Choosing moments to bound the energy of a seven-site cluster with eight bonds in the Hubbard model

The seven sites have one orbital each, and the eight bonds are 1–2–…–7, 1–3 and 3–7. The Hamiltonian is H = −t Σ hᵢⱼ + U Σ nᵢ↑nᵢ↓, where hᵢⱼ = Σσ (c†ᵢσ cⱼσ + h.c.) hops along a bond. Here t = 1 and U = 12, so energies are in units of t.

E₀ is the lowest energy of this finite lattice model with five electrons. Which of eight families of constraints raise a lower bound on it most cheaply?

Bounds are rounded outwards (lower ones down, upper ones up). Unless stated otherwise, gaps and percentages come from the printed numbers.

The one-electron levels are −2.473, −1.463, −0.618, 0, 1, 1.618 and 1.935, so five free electrons leave an open shell, with one in the orbital at −0.618, at a total of −8.49. With the interaction, the best determinant found, with Sᶻ = 3/2, gives E₀ ≤ −3.91258, and a Lanczos vector of spin 1/2 over 735 determinants gives E₀ ≤ −5.01480. Their difference, 1.10222, serves as the correlation energy.

A ground state chosen with total Sᶻ = ½ makes the matrix ⟨A†B⟩ positive semidefinite for A, B in any list of operators, and has ⟨A†(Σnᵢ − 5)⟩ = ⟨A†(Sᶻ − ½)⟩ = 0, so the least ⟨H⟩ under these conditions is a lower bound. The first list has 1, cᵢσ, nᵢ, nᵢ↑nᵢ↓, cᵢ↑cᵢ↓, the spins Sᵢ and their adjoints. Operators that lead to an impossible sector are set to annihilate the state. Averaging over the four permutations of the sites that preserve H leaves 133 unknown moments, and the bound is −8.48891, which up to rounding is no better than dropping the interaction. No state has the optimal moments found. They make site 3 empty, single and double with probabilities p₀ = 0.234, p₁ = 0.766 and p₂ = 0.000, for which Cauchy–Schwarz limits √(⟨h₁₃⟩² + ⟨h₂₃⟩² + ⟨h₃₄⟩² + ⟨h₃₇⟩²) to √(8p₁)(√p₀ + √p₂) = 1.20, yet they have √(1.217² + 1.217² + 0.617² + 0.617²) = 1.93.

At site 3 the equations of motion are
  [c₃↑, H] = −c₁↑ − c₂↑ − c₄↑ − c₇↑ + 12n₃↓c₃↑,
  [n₃↓c₃↑, H] = 12n₃↓c₃↑ − (n₃↓c₁↑ − S⁻₃c₁↓ + c†₁↓c₃↑c₃↓) − (n₃↓c₂↑ − S⁻₃c₂↓ + c†₂↓c₃↑c₃↓) − (n₃↓c₄↑ − S⁻₃c₄↓ + c†₄↓c₃↑c₃↓) − (n₃↓c₇↑ − S⁻₃c₇↓ + c†₇↓c₃↑c₃↓).
They suggest some of these eight candidates, each taken together with adjoints, spin-rotated images and i ↔ j:
- Hubbard operators: nᵢ↓cᵢ↑ on the 7 sites
- bond hops: c†ᵢσ cⱼσ′ on the 8 bonds
- spin-dressed electrons: Sᶻᵢcⱼ↑ + S⁻ᵢcⱼ↓ on the 8 bonds
- charge-dressed electrons: nᵢcⱼ↑ on the 8 bonds
- spin-3/2 operators: S⁺ᵢcⱼ↓ on the 8 bonds
- spin-dressed Hubbard operators: Sᶻᵢ(nⱼ↓ − ½)cⱼ↑ + S⁻ᵢ(nⱼ↑ − ½)cⱼ↓ on the 8 bonds
- distant spin dressings: Sᶻᵢcₖ↑ + S⁻ᵢcₖ↓ on the 9 pairs i, k two bonds apart
- three-site density matrices: ρ ⪰ 0 on the 10 connected triples

Each round tries every candidate left. The table gives the share of the remaining gap that it closes, and in brackets the moments that it adds. Of those that close at least 2% and a third of the round's largest share, the best per added moment is kept. A row ends when its family is kept. We stop after six rounds. Figures for sets whose bounds aren't printed use unrounded values.

candidate | round 1 | round 2 | round 3 | round 4 | round 5 | round 6
Hubbard operators | 65% (54)
bond hops | 63% (248) | 23% (232) | 3% (191) | 14% (191) | 0.2% (128) | 1% (104)
spin-dressed electrons | 0% (175) | 72% (204)
charge-dressed electrons | 13% (163) | 53% (189) | 43% (282) | 36% (387) | 14% (260) | 17% (352)
spin-3/2 operators | 0% (250) | 3% (282) | 15% (296) | 18% (374) | 6% (304) | 10% (351)
spin-dressed Hubbard operators | 0% (196) | 47% (204) | 52% (272)
distant spin dressings | 0% (188) | 25% (223) | 25% (354) | 27% (452) | 36% (403)
three-site density matrices | 84% (735) | 75% (687) | 53% (575) | 51% (479)

round | added | moments | largest block | seconds for the kept set | E₀ ≥ | gap/correlation energy
1 | Hubbard operators | 187 | 11 | 0.05 | −6.24120 | 111%
2 | spin-dressed electrons | 391 | 16 | 0.2 | −5.36222 | 32%
3 | spin-dressed Hubbard operators | 663 | 24 | 0.3 | −5.18160 | 15%
4 | three-site density matrices | 1142 | 24 | 1.3 | −5.09570 | 7.3%
5 | distant spin dressings | 1545 | 31 | 3.7 | −5.06696 | 4.7%
6 | charge-dressed electrons | 1897 | 39 | 5.6 | −5.05800 | 3.9%

The spin-dressed electrons work together with the Hubbard operators: they raise the bound by under 0.001 in round 1, but by 0.87898 in round 2. Once the spin-dressed electrons are in, the gain from three-site density matrices falls from 0.926 to 0.184. Leaving one family out of the final set multiplies its gap by 4.3 (Hubbard operators), 3.2 (spin-dressed electrons), 2.2 (spin-dressed Hubbard operators), 1.75 (three-site density matrices), 1.61 (distant spin dressings) and 1.21 (charge-dressed electrons).

Here are some uncertified moments of the optima found, beside the symmetry-averaged trial state's. Spin correlations are left out where the energy needn't fix them yet.

moment | round 1 | round 2 | round 6 | trial state
⟨n₁⟩ | 0.653 | 0.672 | 0.696 | 0.689
⟨n₃⟩ | 0.665 | 0.658 | 0.657 | 0.650
⟨n₄⟩ | 0.779 | 0.783 | 0.786 | 0.797
⟨n₅⟩ | 0.736 | 0.715 | 0.689 | 0.688
⟨n₁↑n₁↓⟩ | 0.007 | 0.010 | 0.012 | 0.012
⟨n₃↑n₃↓⟩ | 0.009 | 0.016 | 0.017 | 0.016
⟨n₄↑n₄↓⟩ | 0.004 | 0.006 | 0.007 | 0.007
⟨n₅↑n₅↓⟩ | 0.004 | 0.008 | 0.010 | 0.011
⟨h₁₂⟩ | 1.128 | 0.974 | 0.948 | 0.956
⟨h₁₃⟩ | 0.741 | 0.838 | 0.876 | 0.910
⟨h₃₄⟩ | 0.697 | 0.555 | 0.472 | 0.421
⟨h₄₅⟩ | 0.927 | 0.767 | 0.748 | 0.741
⟨h₅₆⟩ | 0.832 | 0.818 | 0.815 | 0.825
⟨S₁·S₂⟩ | – | −0.242 | −0.289 | −0.281
⟨S₁·S₃⟩ | – | −0.169 | −0.180 | −0.194
⟨S₃·S₄⟩ | – | −0.073 | −0.044 | −0.030
⟨S₄·S₅⟩ | – | −0.213 | −0.229 | −0.248

The mean occupations per one-electron orbital, each rounded on its own, are:

level | round 1 | round 2 | round 6 | trial state
−2.473 | 1.634 | 1.635 | 1.622 | 1.620
−1.463 | 1.413 | 1.459 | 1.528 | 1.547
−0.618 | 1.133 | 0.938 | 0.897 | 0.902
0.000 | 0.714 | 0.522 | 0.375 | 0.322
1.000 | 0.089 | 0.185 | 0.222 | 0.212
1.618 | 0.008 | 0.143 | 0.208 | 0.245
1.935 | 0.008 | 0.118 | 0.148 | 0.151

With the multipliers checked in interval arithmetic, the families kept give −5.05800 ≤ E₀ ≤ −5.01480. For other values of U, here is the bracket with the first list and Hubbard operators, and the share of it that one more family closes.

U | −8 | −2 | 1 | 2 | 4 | 8 | 16
E₀ ≤ | −19.915 | −10.498 | −7.742 | −7.147 | −6.308 | −5.432 | −4.777
E₀ ≥ | −21.270 | −10.876 | −7.828 | −7.405 | −6.911 | −6.452 | −6.127
bond hops | 14% | 27% | 19% | 27% | 27% | 24% | 22%
spin-dressed electrons | 24% | 35% | 72% | 73% | 73% | 72% | 71%
charge-dressed electrons | 42% | 57% | 58% | 54% | 52% | 53% | 54%
spin-3/2 operators | 7% | 4% | 8% | 6% | 5% | 3% | 3%
spin-dressed Hubbard operators | 11% | 11% | 33% | 33% | 36% | 42% | 52%
distant spin dressings | 10% | 23% | 49% | 47% | 40% | 30% | 21%
three-site density matrices | 70% | 63% | 55% | 60% | 66% | 72% | 77%